How much do the electrons of Cf⁷³⁺ repel?

Cf⁷³⁺ (manganese-like californium) has 25 electrons and a fixed nucleus, with H = Σᵢ(−½∇ᵢ² − 98/rᵢ) + W (continuum, nonrelativistic, atomic units), where W sums 1/rᵢⱼ over 300 pairs. Bound ⟨W⟩ and ⟨Σ1/rᵢ⟩ in an exact ground state, of energy E.

Bounds are rounded outwards (lower ones down, upper ones up). The gap and percentages come from the printed numbers.

The Hartree–Fock determinant [Ar] 3d⁷ ⁴F gives E ≤ −24312. So for any number t, a lower bound L on H + tW gives, in the ground state, t⟨W⟩ ≥ L − E ≥ L + 24312. Smearing the 25 electrons to Gaussians of width s lowers their repulsion, and their difference from a screening charge (charges q shaped like exp(−r²/a²)) has a positive Coulomb energy. Dropping that square gives Onsager's inequality W ≥ Σᵢu(rᵢ) − D, with u(r) = maxₛ[Σq erf(r/√(a² + s²))/r − 1/(√(2π)s)] and D = ΣΣqq′/√(π(a² + a′²)). That leaves independent electrons, whose lowest levels we add up. At t = 0, (q, a) = (2, 0.016), (6.4, 0.046), (16.3, 0.12) gives D ≤ 2854.62 (the unrounded sum of self-energies near 99.7, 355, 883 and cross terms near 297, 304, 916). At a few radii, with one term for each Gaussian and the smeared electron's self-energy last, adding the terms as rounded:

r | best s | u(r) | screened charge 98 − ru
0.01 | 0.011 | 107 + 150 + 152 − 36 = 373 | 94.3
0.02 | 0.013 | 83 + 143 + 151 − 31 = 346 | 91.1
0.05 | 0.023 | 39.5 + 106.3 + 142.5 − 17.3 = 271.0 | 84.5
0.1 | 0.038 | 20.0 + 62.9 + 120.4 − 10.5 = 192.8 | 78.7
0.2 | 0.075 | 10.0 + 32.0 + 77.8 − 5.3 = 114.5 | 75.1

Lower bounds on the filled levels of −½∇² − 98/r + u are 1s² −4444.05, 2s² −946.96, 2p⁶ −927.83, 3s² −372.48, 3p⁶ −363.61, 3d⁷ −347.61, so E ≥ −21708.89 − 2854.62 ≥ −24564. That gap, 252 or 1.0% of the upper bound's size, gets divided by t, so t can't be small, while a large t distorts the atom.

The ground state's kinetic energy is |E| (virial theorem), so rescaling it gives the sharper 2|E| − t⟨W⟩ ≤ 2√(|E||L|). As |E| − √(|E||L|) grows with |E| here, 24312 may stand for |E|. The table shows both versions.

t | L | ⟨W⟩, plain | ⟨W⟩, rescaled
−1 | −27212 | ≤ 2900 | ≤ 2819
−0.95 | −27074 | ≤ 2908 | ≤ 2830
−0.7 | −26391 | ≤ 2970 | ≤ 2910
−0.5 | −25856 | ≤ 3088 | ≤ 3041
−0.2 | −25073 | ≤ 3805 | ≤ 3776
0.3 | −23819 | ≥ 1643 | ≥ 1651
0.7 | −22863 | ≥ 2070 | ≥ 2101
1 | −22174 | ≥ 2138 | ≥ 2187
1.5 | −21081 | ≥ 2154 | ≥ 2230
2 | −20058 | ≥ 2127 | ≥ 2229
3 | −18253 | ≥ 2019 | ≥ 2164

At t = −1, the repulsion is gone, and L = −98²(2/2 + 8/8 + 15/18). Hence ⟨W⟩ ≤ 2(24312 − √(24312 × 27212))/(−1) ≤ 2819.

At t = 1.5, with u and D multiplied by 2.5, (q, a) = (2, 0.016), (6.8, 0.051), (15.8, 0.15) gives 2.5D ≤ 6035.17 (the unrounded sum of self-energies near 249, 904, 1660 and cross terms near 718, 591, 1913) and, per electron, the lower bounds 1s² −4001.53, 2s² −634.11, 2p⁶ −594.01, 3s² −174.73, 3p⁶ −158.91, 3d⁷ −129.53, so H + tW ≥ −15044.97 − 6035.17 ≥ −21081. Hence ⟨W⟩ ≥ 2(24312 − √(24312 × 21081))/1.5 ≥ 2230.

So 2230 ≤ ⟨W⟩ ≤ 2819, around the determinant's 2749. The width is 21% of that value and 2.3 times the energy gap, and rescaling removed 21% of the plain interval. The virial theorem also gives 98⟨Σ1/rᵢ⟩ = ⟨W⟩ + 2|E|, so ⟨Σ1/rᵢ⟩ is between (2230 + 48624)/98 ≥ 518.9 and (2819 + 49128)/98 ≤ 530.1. The determinant has 2 × 97.45 + 2 × 23.31 + 6 × 23.32 + 2 × 9.61 + 6 × 9.55 + 7 × 9.47 ≈ 524.3, subshell by subshell. The ratio of repulsion to nuclear attraction, ⟨W⟩/(⟨W⟩ + 2|E|), lies between 0.043 and 0.055.